Casimir bounds for Cu₈ as a fan of 6 triangles

All 8 sites are Cu²⁺ (s = 1/2). H = Σ J Sᵢ·Sⱼ over 13 bonds (model values, cm⁻¹):
J = 40 on 1–2, 2–3, 3–4, 4–5, 5–6, 6–7
J = 30 on 1–8, 2–8, 3–8, 4–8, 5–8, 6–8, 7–8
Bound E₀, the lowest of its 256 energies, by splitting H into solvable pieces.

Bounds are rounded outwards (lower ones down, upper ones up). Gaps, the slack and its shares come from the printed numbers.

If H is a sum of pieces, E₀ is at least the sum of their lowest eigenvalues. S(A) sums the spins on the sites A, so S(A)² = Σ s(s+1) + 2Σ Sᵢ·Sⱼ. Two such spins of sizes a and b, coupled to c (written a ⊗ b → c), have S(A)·S(B) = [c(c+1) − a(a+1) − b(b+1)]/2. Images are under (1 7)(2 6)(3 5).

Minimizing each bond, E₀ ≥ −6×40×(1/2)×(1/2 + 1) − 7×30×(1/2)×(1/2 + 1) = −337.5. That would need S₈·S(1…7) = −7×0.75 = −5.25, below its minimum −2.25.

A star is a site with some of its neighbours. A linear program shares the couplings among stars:
  30 S₈·S(1…7) ≥ −30×(1/2)×(7/2 + 1) = −67.5
  40 S₂·S(1,3) ≥ −40×(1/2)×(1 + 1) = −40; likewise S₆·S(5,7)
  40 S₄·S(3,5) ≥ −40×(1/2)×(1 + 1) = −40
So E₀ ≥ −67.5 − 2×40 − 40 = −187.5. No weights do better: ⟨Sᵢ·Sⱼ⟩ = −0.5 on 1–2, 1–8, 2–3, 3–4, 4–5, 5–6, 6–7, 7–8; −0.25 on 2–8, 3–8, 4–8, 5–8, 6–8 obeys all such inequalities at this energy. But it makes S(1,2,8)² = 2.25 + 2×(−2×0.5 − 0.25) = −0.25, below its minimum 0.75.

Adding triangles:
  12.5 S₃·S(2,4,8) ≥ −12.5×(1/2)×(3/2 + 1) = −15.625; likewise S₅·S(4,6,8)
  13.75 S(1,2,8)² ≥ 13.75×(1/2)×(3/2) = 10.3125; likewise S(6,7,8)²
  12.5 S₂·S(1,3) ≥ −12.5×(1/2)×(1 + 1) = −12.5; likewise S₆·S(5,7)
  1.25 S(2,3,8)² ≥ 1.25×(1/2)×(3/2) = 0.9375; likewise S(5,6,8)²
  12.5 S₃·S(2,4) ≥ −12.5×(1/2)×(1 + 1) = −12.5; likewise S₅·S(4,6)
  7.5 S(3,4,8)² ≥ 7.5×(1/2)×(3/2) = 5.625; likewise S(4,5,8)²
  2.5 S₈·S(1,7) ≥ −2.5×(1/2)×(1 + 1) = −2.5
Pairs in several pieces get their full J: 27.5 + 12.5 = 40 on 1–2; 27.5 + 2.5 = 30 on 1–8, 2–8; 3×12.5 + 2.5 = 40 on 2–3; 15 + 2×12.5 = 40 on 3–4; 15 + 12.5 + 2.5 = 30 on 3–8; 2×15 = 30 on 4–8 (and pairs equivalent by symmetry). Subtract the squares' s(s+1) terms, 135×0.75 = 101.25. So E₀ ≥ −2×15.625 + 2×10.3125 − 2×12.5 + 2×0.9375 − 2×12.5 + 2×5.625 − 2.5 − 101.25 = −151.25. Bicliques such as S(1,3)·S(2,8) gain nothing.

S(A)², S(B)² and S(A)·S(B) commute, so mixed pieces are solvable too, bonded or not:
  −10 S(2,6)·S(4,8) + 5 S(4,8)² is least at 1 ⊗ 1 → 2: −10×1 + 5×2 = 0
  30 S₃·S(2,4,8) + 5 S(2,4,8)² is least at 1/2 ⊗ 3/2 → 1: 30×(−1.25) + 5×3.75 = −18.75 [2 images]
  5 S(1,2,3)² ≥ 5×(1/2)×(3/2) = 3.75; likewise S(5,6,7)²
  15 S(1,2,8)² ≥ 15×(1/2)×(3/2) = 11.25; likewise S(6,7,8)²
  10 S₄·S(3,5) ≥ −10×(1/2)×(1 + 1) = −10
  −10 S₁·S₃ ≥ −10×(1/2)×(1/2) = −2.5; likewise S₅·S₇
Pairs in several pieces get their full J: 30 + 10 = 40 on 1–2, 2–3, 3–4; 10 − 10 = 0 on 1–3, 2–4; 30 + 10 − 10 = 30 on 2–8; 3×10 = 30 on 4–8 (and pairs equivalent by symmetry). Subtract the squares' s(s+1) terms, 160×0.75 = 120. So E₀ ≥ −2×18.75 + 2×3.75 + 2×11.25 − 10 − 2×2.5 − 120 = −142.5.

Any state's mean energy bounds E₀ from above. A collinear state with 2, 4, 6, 8 down frustrates 2–8, 4–8, 6–8 and gives −6×10 − 4×7.5 + 3×7.5 = −67.5. In a coupled state Sᵢ acts as gᵢS(A) (projection theorem), with g = 1 at first. Joining A to B adds the energy K times the product S(A)·S(B), where K = Σ J gᵢgⱼ over the bonds between them:
  Align S(1,3) to 1: g = 1/2.
  Align S(4,8) to 1: g = 1/2, inner bonds 30×0.25 = 7.5.
  Align S(5,7) to 1: g = 1/2.
  S(1,3) with S₂, 1 ⊗ 1/2 → 1/2: product (0.75 − 2 − 0.75)/2 = −1, K = 2×40×(1/2) = 40, energy −40; g scales by (2 − 1)/0.75 = 4/3 and −1/3.
  S(5,7) with S₆, 1 ⊗ 1/2 → 1/2: product (0.75 − 2 − 0.75)/2 = −1, K = 2×40×(1/2) = 40, energy −40; g scales by (2 − 1)/0.75 = 4/3 and −1/3.
  S(1,2,3) with S(5,6,7), 1/2 ⊗ 1/2 → 1: product (2 − 0.75 − 0.75)/2 = 0.25, K = 0, energy 0; g scales by 1/2 and 1/2.
  S(1,2,3,5,6,7) with S(4,8), 1 ⊗ 1 → 0: product (0 − 2 − 2)/2 = −2, K = 4×30×(1/3)×(1/2) + 2×30×(−1/6)×(1/2) + 2×40×(1/3)×(1/2) = 85/3, energy −170/3.
So E₀ ≤ 7.5 − 2×40 − 170/3 = −775/6, with S = 0.

method | certified E₀ | relative gap to −135.9495
13 bonds | ≥ −337.50 | 148%
+ 142 stars | ≥ −187.50 | 38%
+ 6 triangles | ≥ −151.25 | 11%
+ 5 bicliques | ≥ −151.25 | 11%
10 pieces as above | ≥ −142.50 | 4.8%
SDP, ⟨O†O⟩ ≥ 0 for O linear in the spins (16 moments, <0.1 s) | ≥ −205.52 | 51%
SDP, O quadratic (127 moments, <0.1 s) | ≥ −135.9565 | 0.0051%
collinear | ≤ −67.50 | 50%
coupled | ≤ −129.16 | 5.0%
diagonalization (blocks ≤ 28, <0.1 s) | −135.9496 to −135.9495 | 0

Uncertified ⟨Sᵢ·Sⱼ⟩, averaged over images, in the ground state (coupled state in brackets): −0.610 (−0.500) on 1–2, −0.315 (−0.333) on 1–8, −0.347 (−0.500) on 2–3, 0.190 (0.167) on 2–8, −0.462 (−0.333) on 3–4, −0.361 (−0.333) on 3–8, 0.223 (0.250) on 4–8. The last split's slack, −135.9495 + 142.5 = 6.5505, divides among its pieces by how far their means in that state (from unrounded correlations) exceed their minima:
piece | mean | minimum | share with images
−10 S(2,6)·S(4,8) + 5 S(4,8)² | 2.92 | 0 | 45%
30 S₃·S(2,4,8) + 5 S(2,4,8)² | −18.22 | −18.75 | 16%
15 S(1,2,8)² | 11.71 | 11.25 | 14%
10 S₄·S(3,5) | −9.23 | −10 | 12%
−10 S₁·S₃ | −2.12 | −2.5 | 12%
5 S(1,2,3)² | 3.803 | 3.75 | 2%
Rounding makes the shares total 101%.

Diagonalization finds S = 0 for the ground state. It puts other total spins, led by 1, above −115.56, so at least 20.3895 cm⁻¹ higher.